The mixture A₅B₃ in a one-dimensional trap, with Gaussian forces

Five bosons A of mass 4 and three bosons B of mass 1 move in ℝ, each with p²/2m + ½mx² (ħ = ω = 1). A pair at distance r has V = −exp(−r²) for AA, V = −1.5 exp(−r²) for AB and V = −exp(−r²) for BB. E is the ground-state energy.

Bounds, including those on the pairs' levels, are rounded outwards (lower ones down, upper ones up). The gap and percentages come from the printed numbers.

The total mass is 20 + 3 = 23. Post's identity makes H − 1/2 a sum of pair terms ½wp² + ½kr² + V, with k = mm′/23 and w = (m + m′)²/(23mm′). Bazley's projection certifies their levels.
pair | number | k | w | √(wk) | first order | level ≥
AA | 10 | 16/23 | 4/23 | 0.3478 | 0.1739 − 0.8165 | −0.6805
AB | 15 | 4/23 | 25/92 | 0.2174 | 0.1087 − 1.0000 | −1.0833
BB | 3 | 1/23 | 4/23 | 0.08696 | 0.0435 − 0.5774 | −0.7339
So E ≥ 0.5 − 10 × 0.6805 − 15 × 1.0833 − 3 × 0.7339 = −24.7562.

The internal kinetic energy of A₅ and B₃ can be reshared, since any normalized mix of pᵢ − P/N, pⱼ − P′/N′ and two species' relative momentum is conjugate to r, with P and P′ their total momenta. A share s from N bosons of total mass M gives like pairs w = 4s/M, and n unlike pairs √w = Σ√(s(N − 1)²/Mn) + √((M + M′)²/23MM′n). A gives 0.64 (was 20/23) to AA and 0.36 (was 3/23) to AB; B gives 0.76 (was 20/23) to AB and 0.24 (was 3/23) to BB (0.32 s to optimize).
pair | w, rounded down | √(wk) | first order | level ≥
AA | 0.64 × 1/5 ≥ 0.12800 | 0.2984 | 0.1492 − 0.8365 | −0.7233
AB | [√(0.36 × 4/75) + √(0.76 × 4/45) + √(23/900)]² ≥ 0.31174 | 0.2328 | 0.1164 − 0.9808 | −1.0572
BB | 0.24 × 4/3 ≥ 0.32000 | 0.1180 | 0.0590 − 0.5190 | −0.6541
Now E ≥ 0.5 − 10 × 0.7233 − 15 × 1.0572 − 3 × 0.6541 = −24.5533.

From above take exp(−½Σar²), with a = 1.3 for AA, 0.59 for AB and 0.23 for BB. A pair has ⟨r²⟩ = (1/2)R and ⟨exp(−r²)⟩ = (1 + R)^(−1/2), where R is its resistance in a network of conductances a. Modes within A have stiffness 5 × 1.3 + 3 × 0.59 = 8.27 and within B have stiffness 5 × 0.59 + 3 × 0.23 = 3.64. Energies are rounded up.
pair | R | (1/4)a(1/m + 1/m′) | (1/4)kR | ⟨V⟩ | all such pairs
AA | 2/8.27 ≈ 0.241838 | 0.162500 | 0.042059 | −0.897361 | −6.928020
AB | (4/5)/8.27 + (2/3)/3.64 + 1/8.850 ≈ 0.39288 | 0.184375 | 0.017082 | −1.270967 | −16.042650
BB | 2/3.64 ≈ 0.54945 | 0.115000 | 0.005973 | −0.803361 | −2.047164
With the centre of mass, E ≤ −24.5178.

So −24.5533 ≤ E ≤ −24.5178. The gap 0.0355 is 0.12% of the trial state's Σ|⟨V⟩| = 30.4, and resharing closed 85% of Post's. Gaussians of the unrounded widths overshoot the reshared levels by totals of 0.0032 for AA, 0.0253 for AB and 0.0069 for BB, leaving 0.0001 for the trial state's extra kinetic energy and rounding.

Changing only AB gives:
V for AB | A's share to AB | Post | reshared | upper
1.5 exp(−r²) | 0.17 | 0.094 | 0.285 | 5.162
−0.75 exp(−r²) | 0.22 | −15.355 | −15.193 | −15.158
−3 exp(−r²) | 0.53 | −44.536 | −44.019 | −43.985